Six quantum particles joined as a network of 8 bonds: bounds from springs

Six distinguishable particles of mass 1, except that number 6 has mass 2, move in the three-dimensional continuum at zero total momentum. They are bonded along 12, 16, 23, 25, 34, 36, 45, 56, and H = Σpᵢ²/2mᵢ + Σ_bonds v(r), with ħ = 1. Bound the ground-state energy E for v = ln r and v = r⁴.

Bounds are rounded outwards (lower ones down, upper ones up), and the constants in their formulas in the safe direction. Percentages come from the printed numbers.

If the kinetic energy is at least Σap², with each p conjugate to its bond, then E is at least the sum of the lowest levels e(a) of ap² + v. The naive split divides each particle's 1/2m equally among its bonds. Any springs kr²/2 on the bonds give a split that wastes nothing: if their ground state has ⟨r²⟩ = (3/2)D on a bond, then a = kD²/2 and p = Σₗ⟨rₗ·r⟩pₗ/⟨r²⟩ (optimized Hall–Post). In the tables D, a and e are rounded down in turn, and sums count each bond of a row. For k = 1 the normal modes' z = ω² solve (z − 2)(z − 3)²(2z² − 13z + 14) = 0, and are 1.36, 2, 3, 3, 5.14, so Σω = ΣD ≈ 8.312.
bonds | naive a | D | a
12 | 1/4 + 1/6 = 5/12 | 1.12958 | 0.63797
16 | 1/4 + 1/12 = 1/3 | 0.98950 | 0.48955
23, 25 | 1/6 + 1/6 = 1/3 | 1.05629 | 0.55787
34, 45 | 1/6 + 1/4 = 5/12 | 1.12958 | 0.63797
36, 56 | 1/6 + 1/12 = 1/4 | 0.91068 | 0.41466

For v = ln r, scaling gives e(a) ≥ 1.04433 + (ln a)/2. The best springs obey k ∝ 1/D, solved by iteration (0.05 s) and rounded.
bond | naive e | e at k = 1 | tuned k | D | a | e
12 | 0.6065 | 0.8195 | 0.75 | 1.2689 | 0.6037 | 0.7919
16 | 0.4950 | 0.6871 | 0.89 | 1.0628 | 0.5026 | 0.7003
23 (×2) | 0.4950 | 0.7525 | 0.81 | 1.1653 | 0.5499 | 0.7453
34 (×2) | 0.6065 | 0.8195 | 0.73 | 1.2945 | 0.6116 | 0.7984
36 (×2) | 0.3511 | 0.6041 | 1 | 0.9474 | 0.4487 | 0.6436
Summing over bonds gives E ≥ 4.0067 (naive), 5.8588 (k = 1) and 5.8668 (tuned k). Parabolas α + 0.496 kr²/2 that touch v lie above it, so envelope theory gives Σα + (3/2)Σω ≤ −0.4677 + 11.3555 × √0.496, and E ≤ 7.5297. A Gaussian with variances sD has ⟨H⟩ ≤ 2.8389/s + 4 ln s + 3.4253, so E ≤ 6.0538 at s = 0.71. Write it as exp(−ρ²/4s). Any function of this hyperradius ρ sees at most −0.75704∇² + 8 ln ρ − 7.1343 in 15 dimensions, the operator that reproduces those terms, so E ≤ 6.0099. A sum of 50 Gaussians reaches 5.9388 (12 s).
Thus 5.8668 ≤ E ≤ 5.9388. Relative to ⟨T⟩ = 4, the three splits fall short by 48%, 2.0% and 1.8%, and the envelope misses by 40%. Tuning the springs closes 10% of the gap left at k = 1.

For v = r⁴, scaling gives e(a) ≥ 3.79967 a^(2/3). The best springs obey k ∝ D, solved by iteration (0.05 s) and rounded.
bond | naive e | e at k = 1 | tuned k | D | a | e
12 | 2.119 | 2.81587 | 1 | 1.14763 | 0.65852 | 2.87601
16 | 1.826 | 2.36017 | 0.9 | 1.03469 | 0.48176 | 2.33506
23 (×2) | 1.826 | 2.57494 | 0.95 | 1.08743 | 0.56168 | 2.58665
34 (×2) | 2.119 | 2.81587 | 1 | 1.14171 | 0.65175 | 2.85627
36 (×2) | 1.507 | 2.11287 | 0.84 | 0.96984 | 0.39504 | 2.04569
Summing over bonds gives E ≥ 14.849 (naive), 20.18340 (k = 1) and 20.18829 (tuned k). Parabolas α + 3.62 kr²/2 that touch v lie below it, so envelope theory gives Σα + (3/2)Σω ≥ −5.755 + 12.086 × √3.62, and E ≥ 17.240. A Gaussian with variances sD has ⟨H⟩ ≤ 3.0217/s + 138.62 s², so E ≤ 20.444 at s = 0.222. Functions of its hyperradius see at most −0.80579∇² + 0.54361 ρ⁴ in 15 dimensions, so E ≤ 20.365. A sum of 50 Gaussians reaches 20.263 (2.1 s).
Thus 20.18829 ≤ E ≤ 20.263. Relative to the best upper bound, the three splits fall short by 27%, 0.39% and 0.37%, and the envelope misses by 15%. Tuning the springs closes 6% of the gap left at k = 1.